28 spin-polarized electrons in a three-dimensional parabolic dot

N = 28 spin-polarized electrons have H = Σ½(pᵢ² + rᵢ²) + ΣV(rᵢⱼ) on ℝ³, in oscillator units, with V = 10/r for each of 378 pair distances r. This is Hooke's atom with ω = 1/100 in atomic units. E is the ground-state energy.

Bounds are rounded outwards (lower ones down, upper ones up), and the constants in the tangent and Onsager bounds in the safe direction. Gaps come from the printed numbers.

Filling shells gives 1 × 1.5 + 3 × 2.5 + 6 × 3.5 + 10 × 4.5 + 8 × 5.5 = 119 for V = 0, of which 117.5 is internal. Keeping fractions x of the internal kinetic energy and y of the trap leaves 117.5√(xy).

Tangent: convexity in r² gives 1/r ≥ 3/(2 × 6.65) − r²/(2 × 6.65³). Over 378 pairs that uses 28 × 10/6.65³ ≤ 0.952124 of the trap, so E ≥ 1.5 + 117.5√0.047876 + 5670/6.65, at least 879.84.

Pairs: give them 0.8 of the kinetic energy and 0.99 of the trap, as 1.6p²/28 + 0.99r²/56 + 10/r each. Its levels are certified to be at least 2.3431 in odd states. So E ≥ 1.5 + 117.5√(0.2 × 0.01) + 378 × 2.3431 ≥ 892.44. Giving them everything, as Hall and Post do, yields 892.93, which is better.

Onsager: centre a countercharge 28 on the centre of mass, ρ = 0, filling a ball of radius 6.6. Its potential is at least 42(1 − ρ²/130.68)/6.6, and its self-energy is 470.4/6.6. Spreading each electron in a ball of radius 6.6/∛28 costs at most 0.9∛28/6.6. As field energy is positive, ΣV + 0.9739266 × ½Σρᵢ² ≥ 10 × (106.90909 − 11.59425) up to rounding, so E ≥ 1.5 + 117.5√0.0260734 + 953.14840, at least 973.62.

From above, average the C(15, 8) determinants of least quanta at internal frequency Ω. By relative quanta q, with 1/r in units of √(Ω/2π):
q | pairs | ⟨1/r⟩ | product
1 | 273/2 | 4/3 | 182.000
3 | 595/4 | 1 | 148.750
5 | 77 | 5/6 | 64.167
7 | 63/4 | 35/48 | 11.484
The sum is 406.401, so the energy is 1.5 + 58.75(Ω + 1/Ω) + 1621.305√Ω, and Ω = 0.17 gives E ≤ 1025.56.

Relative to the shift 1025.56 − 119, the gaps are 16% for the tangent, 15% for pairs and 5.7% for Onsager, so 973.62 ≤ E ≤ 1025.56.

For other N:
N | free | tangent point | tangent bound | radius | Onsager | Ω | upper
14 | 48 | 5.3 | 270.40 | 5.3 | 288.38 | 0.22 | 310.96
27 | 113.5 | 6.55 | 827.48 | 6.55 | 914.05 | 0.17 | 963.91
29 | 124.5 | 6.7 | 933.72 | 6.7 | 1034.78 | 0.17 | 1088.79
56 | 294 | 8.3 | 2826.62 | 8.3 | 3211.66 | 0.13 | 3326.54